Weighted cluster bounds for the t–J–V model on the two-leg ladder at n = 5/8

Spin-½ electrons move on an infinite one-dimensional lattice with sites A and B in each cell, and the operators c are projected so that no site is doubly occupied. Each cell's bonds, with the far end's cell offset in brackets, are of two types:
  α (legs): A–A(1), B–B(1), with t = 1, J = 0.2
  β (rungs): A–B, with t = 2, J = 0.8
Each site has three bonds.

  H = Σ_bonds [−t T_ij + V n_i n_j + J(S_i·S_j − (1/4) n_i n_j)],

with T_ij = Σ_σ (c†_iσ c_jσ + h.c.), n_i = n_i↑ + n_i↓ and S_i the spin at i. Here V = 3. There are n = 5/8 electrons per site, or 5/4 per cell, and e is the ground-state energy per site. How well do clusters of 2 to 10 sites bound e from below?

Bounds are rounded outwards (lower ones down, upper ones up). Unless stated otherwise, gaps and percentages come from the printed numbers.

Single bonds. Sharing each site's terms equally among its bonds writes H − μ Σ n_i, with μ = 11.4, as a sum of two-site operators h.
  α, 2 per cell: h = −T_12 + 0.2 S_1·S_2 + 2.95 n_1 n_2 − 3.8(n_1 + n_2). With N = 0 to 2 electrons the lowest levels are 0, −4.8 and −4.8.
  β, 1 per cell: h = −2 T_12 + 0.8 S_1·S_2 + 2.8 n_1 n_2 − 3.8(n_1 + n_2). The levels are 0, −5.8 and −5.4.
A cell has ⟨Σ n_i⟩ = 1.25, so e ≥ [2 × (−4.8) − 5.8 + 11.4 × 1.25]/2 = −0.5750.

Upper bounds come from trial states. Uncorrelated sites, filled at random, have energy 435/256. A Fermi sea with one fixed spin direction on each site in a doubled cell (a net spin of 0.31 per site, densities that differ by up to 0.20 on equivalent sites) gives e ≤ 0.5328. Matrix-product states of bond dimension 16, 40 and 100 give e ≤ 0.3209, 0.3131 and 0.3114. A gap is the distance from a lower bound to 0.3114, relative to the energy 435/256 − 0.3114 ≈ 1.3878 gained over the uncorrelated sites.

Anderson's clusters. Averaging a ground state over the lattice's symmetries keeps its energy and gives equivalent terms equal means. All sites are equivalent. So if a cluster operator h has the same total coefficient, for each type of term, as one cell of H − μ Σ n_i, then 2e − 1.25μ = ⟨h⟩, which is at least the lowest level λ of h over all sectors of particle number and Sᶻ. Each bound has its own best μ, and a cluster's means refer to a mixture of the lowest states of h with the right density. The table gives the lower bound on e when each total is shared equally, and when the shares are optimized. Sites are named by position, so B1 is site B of cell 1.
row | sites | shape | bonds | largest sector | equal weights | optimized | gap | seconds
(a) | A0 B0 A1 | path | 1α 1β | 6 | −0.8795 | −0.3359 | 47% | <0.1
(b) | A0 B0 A1 B1 | 4-ring | 2α 2β | 12 | 0.0741 | 0.0741 | 17% | <0.1
(c) | A0 A1 B1 A2 | star | 2α 1β | 12 | −0.6578 | −0.0151 | 24% | <0.1
(d) | A0 B0 A1 B1 A2 | 4-ring, one dangling site | 3α 2β | 30 | −0.4009 | 0.1206 | 14% | 0.2
(e) | A0 B0 A1 B1 A2 B2 | two 4-rings | 4α 3β | 90 | −0.0356 | 0.2090 | 7.4% | 0.1
(f) | A0 B0 A1 B1 A2 B2 A3 | two 4-rings, one dangling site | 5α 3β | 210 | −0.1851 | 0.2216 | 6.5% | 1
(g) | A0 B0 A1 B1 A2 B2 A3 B3 | three 4-rings | 6α 4β | 560 | 0.1199 | 0.2556 | 4.0% | 0.6
(h) | A0 B0 A1 B1 A2 B2 A3 B3 A4 | three 4-rings, one dangling site | 7α 4β | 1680 | −0.0875 | 0.2634 | 3.5% | 5
(i) | A0 B0 A1 B1 A2 B2 A3 B3 A4 B4 | four 4-rings | 8α 5β | 4200 | 0.1288 | 0.2749 | 2.6% | 4
With equal weights (d), (e), (f) and (h) each lose to some smaller cluster. Optimized, (e) with 6 sites beats every equal-weight row.

Number the sites as listed, from 1. Row (a) has bonds α 13, β 12. Its optimized weights, at μ = 6.92, round to
  h = −2 T_13 − 2 T_12 + 0.4 S_1·S_3 + 0.8 S_1·S_2 + 5.9 n_1 n_3 + 2.8 n_1 n_2 − 7.98 n_1 − 1.26 n_2 − 4.6 n_3.
With 0, 1, 2, … electrons the lowest levels are about 0.00, −9.323, −9.322, −5.79. The proved minimum gives e ≥ [−9.3231 + 6.92 × 1.25]/2 ≥ −0.3366. A separate certificate, not shown, has less rounded coefficients, and its own minimum over all particle numbers gives −0.3359.

Row (d) has bonds α 13 24 35, β 12 34. Its optimized weights, at μ = 8.62, round to
  h = −0.95 T_13 − 0.73 T_24 − 0.32 T_35 − 0.68 T_12 − 1.32 T_34 + 0.16 S_1·S_3 + 0.22 S_2·S_4 + 0.02 S_3·S_5 + 0.12 S_1·S_2 + 0.68 S_3·S_4 + 2.5 n_1 n_3 + 1.56 n_2 n_4 + 1.84 n_3 n_5 + 1.02 n_1 n_2 + 1.78 n_3 n_4 − 3.61 n_1 − 2.99 n_2 − 5.81 n_3 − 3.38 n_4 − 1.45 n_5.
The levels are about 0.00, −6.71, −10.17, −10.534, −10.535, −9.18. The proved minimum gives e ≥ [−10.5347 + 8.62 × 1.25]/2 ≥ 0.1201. A separate certificate with less rounded coefficients gives 0.1206.

Row (e) has bonds α 13 24 35 46, β 12 34 56. Its optimized weights, at μ = 7.49, round to
  h = −2(T_13 + T_24 + T_35 + T_46)/4 − 0.4(T_12 + T_56)/2 − 1.6 T_34 + 0.4(S_1·S_3 + S_2·S_4 + S_3·S_5 + S_4·S_6)/4 − 0.28(S_1·S_2 + S_5·S_6)/2 + 1.08 S_3·S_4 + 5.9(n_1 n_3 + n_2 n_4 + n_3 n_5 + n_4 n_6)/4 + 1.92(n_1 n_2 + n_5 n_6)/2 + 0.88 n_3 n_4 − 8.11(n_1 + n_2 + n_5 + n_6)/4 − 6.87(n_3 + n_4)/2.
The levels are about 0.00, −5.20, −7.72, −8.942, −8.947, −8.74, −7.16. The proved minimum gives e ≥ [−8.9468 + 7.49 × 1.25]/2 ≥ 0.2078. A separate certificate with less rounded coefficients gives 0.2090.

Row (g) has bonds α 13 24 35 46 57 68, β 12 34 56 78. In its certificate, at μ = 7.55, h is the sum over rows of the coefficient times the average of the operators.
operators | equal share | mean at equal shares (uncertified) | optimized coefficient, rounded
T_ij on α bonds, total −2:
  T_13, T_24, T_57, T_68 | 2/3 | 0.44 | −1.03
  T_35, T_46 | 1/3 | 0.48 | −0.97
T_ij on β bonds, total −2:
  T_12, T_78 | 1/2 | 0.40 | −0.17
  T_34, T_56 | 1/2 | 0.59 | −1.83
S_i·S_j on α bonds, total 0.4:
  S_1·S_3, S_2·S_4, S_5·S_7, S_6·S_8 | 2/3 | 0.0002 | 0.46
  S_3·S_5, S_4·S_6 | 1/3 | −0.02 | −0.06
n_i n_j on α bonds, total 5.9:
  n_1 n_3, n_2 n_4, n_5 n_7, n_6 n_8 | 2/3 | 0.29 | 3.14
  n_3 n_5, n_4 n_6 | 1/3 | 0.14 | 2.76
S_i·S_j on β bonds, total 0.8:
  S_1·S_2, S_7·S_8 | 1/2 | −0.38 | 0.01
  S_3·S_4, S_5·S_6 | 1/2 | −0.09 | 0.79
n_i n_j on β bonds, total 2.8:
  n_1 n_2, n_7 n_8 | 1/2 | 0.51 | 0.89
  n_3 n_4, n_5 n_6 | 1/2 | 0.13 | 1.91
n_i, total −15.1:
  n_1, n_2, n_7, n_8 | 1/2 | 0.75 | −3.9
  n_3, n_4, n_5, n_6 | 1/2 | 0.50 | −11.2
The levels are about 0.00, −4.22, −7.22, −8.12, −8.918, −8.926, −8.87, −8.37, −7.06. The proved minimum gives e ≥ [−8.9264 + 7.55 × 1.25]/2 ≥ 0.2555. A separate certificate with less rounded coefficients gives 0.2556. Equal weights let ⟨n_1 n_2⟩ exceed ⟨n_3 n_4⟩ by 0.38, and the optimum brings both to about 0.29.

Reweighting (g) gains 0.1357, or 71% of its gap at equal weights. By the unrounded bounds of separate runs, reweighting only n_i gives 65% of that gain, only n_i n_j gives 54%, only S_i·S_j gives 45% and only T_ij gives 13%. Reweighting all but n_i gives 83%, all but n_i n_j gives 97%, all but S_i·S_j gives 95% and all but T_ij gives 80%.

The gap 0.0558 of (g) splits among the terms of H by the difference of their uncertified means:
term | coefficient per site | mean in the bound | in the best trial state | part of the gap
T_ij on α bonds | −1 | 0.4239 | 0.3630 | 0.061
T_ij on β bonds | −1 | 0.5682 | 0.5874 | −0.019
S_i·S_j on α bonds | 0.2 | −0.0087 | −0.0096 | −0.0002
n_i n_j on α bonds | 2.95 | 0.3122 | 0.3204 | 0.024
S_i·S_j on β bonds | 0.4 | −0.1934 | −0.2038 | −0.004
n_i n_j on β bonds | 1.4 | 0.2899 | 0.2856 | −0.006

Result: 0.2749 ≤ e ≤ 0.3114, a gap of 2.6%. The lower bound comes from row (i), by a separate certificate that is not shown. The best mean-field energy found, 0.5328, is too high by 0.2214 to 0.2579.